Lower bounds from spin-reflection positivity for a C₁₂H₁₂ non-Kekulé diradical with one hexagon in the extended Hubbard model

The molecule is C₁₂H₁₂, with the SMILES [CH2]C([CH2])=Cc1cccc(C=C)c1. Its 12 carbons, numbered in that order, have one π orbital each, and the 12 bonds are 1–2–3, 4–5–…–11, 2–4, 5–12 and 9–12. The Hamiltonian is H = −t Σ hᵢⱼ + U Σ nᵢ↑nᵢ↓ + V Σ (nᵢ − 1)(nⱼ − 1), where hᵢⱼ = Σσ (c†ᵢσ cⱼσ + h.c.) hops along a bond. Here t = 1, U = 8 and V = 1.5 on the bonds, so energies are in units of t.

E(M) is the lowest energy of this finite lattice model with 12 π electrons and Sᶻ = M, that is, with total spin at least M. We certify these energies and the spin gap.

Bounds are rounded outwards (lower ones down, upper ones up), unless marked ≈. Differences and percentages come from the printed numbers, and errors marked < are rounded up.

Atoms 1, 3, 4, 6, 8, 10 and 12 form one sublattice, against five in the other, and we start from half the difference, M = 1. Exchange particles and holes for the down spins, with a sign on one sublattice. A state becomes a 792×792 matrix W, indexed by the occupations a of seven up electrons and b of seven down holes. H acts as L(W) = TW + WT + D∘W, where T is the spinless hopping, ∘ multiplies entries, and D(a, b) = ½Σᵢⱼ Vᵢⱼ(aᵢ − bᵢ)(aⱼ − bⱼ) with Vᵢᵢ = 8. Moving one electron from atom 1 to 2 costs D = 8 − 1.5 = 6.5. The matrix V has no eigenvalue below 4.63, so the cross term −a·Vb is minus a Gram matrix.

Replacing a Hermitian W by |W| can't raise that term and changes no other, so some lowest state has W₀ ⪰ 0 (Lieb). If W ≻ 0 and L(W) ⪰ eW, then E(1) tr(W₀W) = tr(W₀L(W)) ≥ e tr(W₀W). This matrix form of Barta's bound needs only 792×792 factorizations for 627,264 amplitudes. The Hückel levels are ±2.244, ±1.822, ±1.414, ±1.093, ±0.671 and 0 (twice). W = 1 has L(W) = 2T, so the lowest seven give e ≈ 2×(−7.244) = −14.488. The best determinant found gives −3.56439 and a converged Lanczos vector −4.54819. Errors below are measured from the latter, as shares of the correlation energy between the two, 0.98380.

The matrix exp(−βT) is a projected spin-density-wave state, and multiplying its entries by exp(−gD), a Jastrow factor, keeps it positive. With tr W² = 1 and δ = 10⁻⁷ added to the diagonal, the largest e and the Rayleigh quotient bracket E(1) (a dash is below −100):

β | g = 0 | g = 0.05 | g = 0.1 | g = 0.2 | g = 0.3
0.15 | [−8.8, −2.8] | [−10.1, −2.2] | [−11.2, −1.7] | [−12.7, −0.9] | [−13.5, −0.5]
0.3 | [−8.7, −3.72] | [−6.9, −3.4] | [−8.5, −2.9] | [−11.0, −1.7] | [−12.6, −1.0]
0.4 | [−22, −3.55] | [−6.1, −3.80] | [−7.1, −3.4] | [−10.1, −2.2] | [−12.0, −1.2]
0.7 | [–, −1.5] | [−23, −3.4] | [−6.6, −4.05] | [−7.9, −3.2] | [−10.6, −2.0]
1.5 | [–, 2.4] | [−56, −1.1] | [−18, −3.2] | [−8.3, −4.09] | [−9.2, −2.8]
3 | [–, 3.9] | [−71, 0.2] | [−30, −2.4] | [−13.0, −4.09] | [−11.0, −3.1]

The best lower bound here, at β = 0.4 and g = 0.05, errs by 158%, and the best upper bound, at β = 3 and g = 0.2, by 47%. Lanczos vectors grown from W = 1 needn't be positive, so δ is tuned for their lower bounds.

steps | least eigenvalue of W | δ | E(1) ≥ | error | E(1) ≤ | error
4 | −0.007 | 0.03 | −6.83 | 232% | −3.766 | 80%
8 | −0.01 | 0.1 | −8.21 | 372% | −4.274 | 28%
12 | −0.008 | 0.1 | −9.93 | 547% | −4.424 | 13%
16 | −0.01 | 0.1 | −10.82 | 638% | −4.495 | 5.4%
24 | −0.003 | 0.03 | −11.04 | 660% | −4.5445 | 0.38%
32 | −3×10⁻⁴ | 0.001 | −8.09 | 360% | −4.54801 | 0.018%
48 | −3×10⁻⁵ | 10⁻⁴ | −7.86 | 337% | −4.54819 | <0.002%

After 159 Lanczos steps, W's eigenvalues begin 0.572, 0.319, 0.264, 0.200 and 0.179, and one of the 792 is below 10⁻⁷. With δ = 10⁻¹⁰ it proves −4.54822 ≤ E(1) ≤ −4.54819, in 15 s. Other sectors go the same way.

M | size of W | free electrons | E(M) ≥ | E(M) ≤ | E(M) − E(M − 1)
0 | 924 | −14.488 | −4.5482 | −4.5481 | –
1 | 792 | −14.488 | −4.5483 | −4.5481 | [−0.0002, 0.0001]
2 | 495 | −13.146 | −4.1793 | −4.1792 | [0.3688, 0.3691]
3 | 220 | −10.960 | −3.4945 | −3.4944 | [0.6847, 0.6849]
4 | 66 | −8.132 | −2.4875 | −2.4874 | [1.0069, 1.0071]
5 | 12 | −4.488 | −1.3164 | −1.3163 | [1.1710, 1.1712]
6 | 1 | 0.000 | 0.0000 | 0.0000 | [1.3163, 1.3164]

So E(1) belongs to a triplet, no state lies more than 0.0001 below it, and the lowest state of higher spin is 0.3688 to 0.3691 above it, against 1.342 for free electrons.